32 spin-polarized electrons on Haldane's sphere at 2l = 41 with V₃ repulsion

N = 32 spin-polarized electrons share the 42 orbitals of one Landau level on a sphere, a finite shell with l = 41/2. That is one flux quantum above the value 2l = (5/4) N of the conjugate Laughlin ν = 4/5 state. With n_m the number of pairs of angular momentum 2l − m (m odd), and Haldane's pseudopotentials V_m as coefficients,
H = n₃.
Bound the ground-state energy E.

Bounds are rounded outwards (lower ones down, upper ones up), and the certificate's constant down. Gaps come from the printed numbers.

The 21 numbers n_m ≥ 0 sum to 496. Spread evenly over the pair states they give 44.36, the mean energy of all 1.5×10⁹ states. The occupations 001111111111111100011111000111111111111100 of the L_z orbitals give E ≤ 41.05. An unrestricted determinant (0.7 s) gives E ≤ 40.54. Gaps to the best upper bound are given as shares of the 3.82 gained below that mean.

Minimizing ⟨H⟩ over mean n_m, under conditions that every state obeys, bounds E from below. The rank-k density multipole has the square G_k = 32 + 2 Σ R_k(m) n_m ≥ 0, where the 6j symbol in R_k(m) = 42(−1)^m{41/2 41/2 41−m; 41/2 41/2 k} makes it a polynomial in x = (41 − m)(42 − m)/881.5 − 1: R₁ = x, R₂ = (5289 x² + 6 x − 1763)/3520. The ten holes form h_m = n_m − (11/21) w_m ≥ 0 pairs in a channel of w_m states, so n₁ ≥ 297/7, n₃ ≥ 121/3, n₅ ≥ 803/21 and so on.
The G_k with k ≤ 8 leave the bound at the trivial 0.
With G₁, …, G₁₀ alone, the minimum 4.54 has n₁ ≈ 54.63, n₃ ≈ 4.549, n₅ ≈ 92.81, n₉ ≈ 27.61, n₁₁ ≈ 114.49, n₁₉ ≈ 105.00, n₂₇ ≈ 20.51, n₂₉ ≈ 64.71 and n₄₁ ≈ 11.69, where R₁₀ ≈ −0.309, 0.167, −0.276, 0.185, −0.175, 0.060, 0.286, 0.261, 1.000 and G₁ = G₂ = G₃ = G₆ = G₇ = G₈ = G₉ = G₁₀ = 0. Dually, with rounded multipliers, every V_m ≥ 0.1217 + 0.4427 R₁ + 0.4827 R₂ + 0.3194 R₃ + 0.0850 R₆ + 0.3392 R₇ + 0.6584 R₈ + 0.7055 R₉ + 0.4590 R₁₀, and Σ R_k n_m ≥ −16, so E ≥ 496·0.1217 − 16·3.4919 ≥ 4.49.
Each row gives the bound, and the multipole that its minimum violates most, both from unrounded n_m.
conditions | E ≥ | gap | worst multipole | time
G_k, k ≤ 8 | 0.00 | 1061% | G₉ = −243 | 6 ms
G_k, k ≤ 10 | 4.54 | 942% | G₁₁ = −188 | 10 ms
G_k, k ≤ 12 | 23.17 | 455% | G₂₅ = −79 | 20 ms
G_k, k ≤ 16 | 25.17 | 402% | G₁₇ = −115 | 50 ms
G_k, k ≤ 20 | 26.40 | 370% | G₂₅ = −29 | 0.1 s
G_k, k ≤ 28 | 27.37 | 345% | G₃₈ = −3.1 | 0.1 s
G_k, k ≤ 41 | 27.38 | 345% | all ≥ 0 | 0.2 s
all G_k, holes | 40.33 | 5.5% | all ≥ 0 | 1 s

A rounded certificate for the full linear program subtracts
h₃
from H, leaving the constant 40.33333 and pair energies ≥ 0.00000. So E ≥ 0 + 40.33333 ≥ 40.33. The best trial state's excess of 0.21 over that sits, by unrounded values, in h₃ (100%).

For cubic O, O†O + OO† has no three-body part, so it constrains the n_m too. Its positivity for O = a†a†a† (T1: 57 blocks up to 7×7, 0.1 s) leaves the bound as it is. Adding O = a†a†a (T2: 61 blocks up to 21×21, 0.5 s) leaves the bound as it is. In all, 40.33 ≤ E ≤ 40.54.

The mean n_m for m ≤ 19 at each optimum, and the structure factor from all the unrounded n_m (uncertified):
m | x | spread evenly | linear program | best trial
1 | 0.86 | 46.66 | 43.74 | 47.37
3 | 0.68 | 44.36 | 40.33 | 40.54
5 | 0.51 | 42.05 | 41.87 | 39.60
7 | 0.35 | 39.75 | 47.08 | 39.30
9 | 0.20 | 37.44 | 34.05 | 38.06
11 | 0.06 | 35.14 | 35.28 | 36.93
13 | −0.08 | 32.84 | 37.63 | 34.91
15 | −0.20 | 30.53 | 28.75 | 31.77
17 | −0.32 | 28.23 | 29.26 | 29.06
19 | −0.43 | 25.92 | 23.75 | 26.38
G_k/32 for k = 1, …, 12, linear program: 0, 0, 0, 0.53, 0.27, 0.57, 0.12, 0.37, 0, 0.28, 0.42, 0.59.
Best trial: 0.02, 0.07, 0.39, 0.58, 0.20, 0.17, 0.16, 0.18, 0.19, 0.21, 0.24, 0.28.

Adding ⟨H⟩ ≤ 40.54 and extremizing each quantity proves that every ground state has 42.42 ≤ ⟨n₁⟩ ≤ 49.44, 0.90 ≤ ⟨G₄⟩ ≤ 34.28 and G₁ ≤ 24.3. As L(L + 1) = 440.75 G₁, its angular momentum is L ≤ 102, out of a possible 160.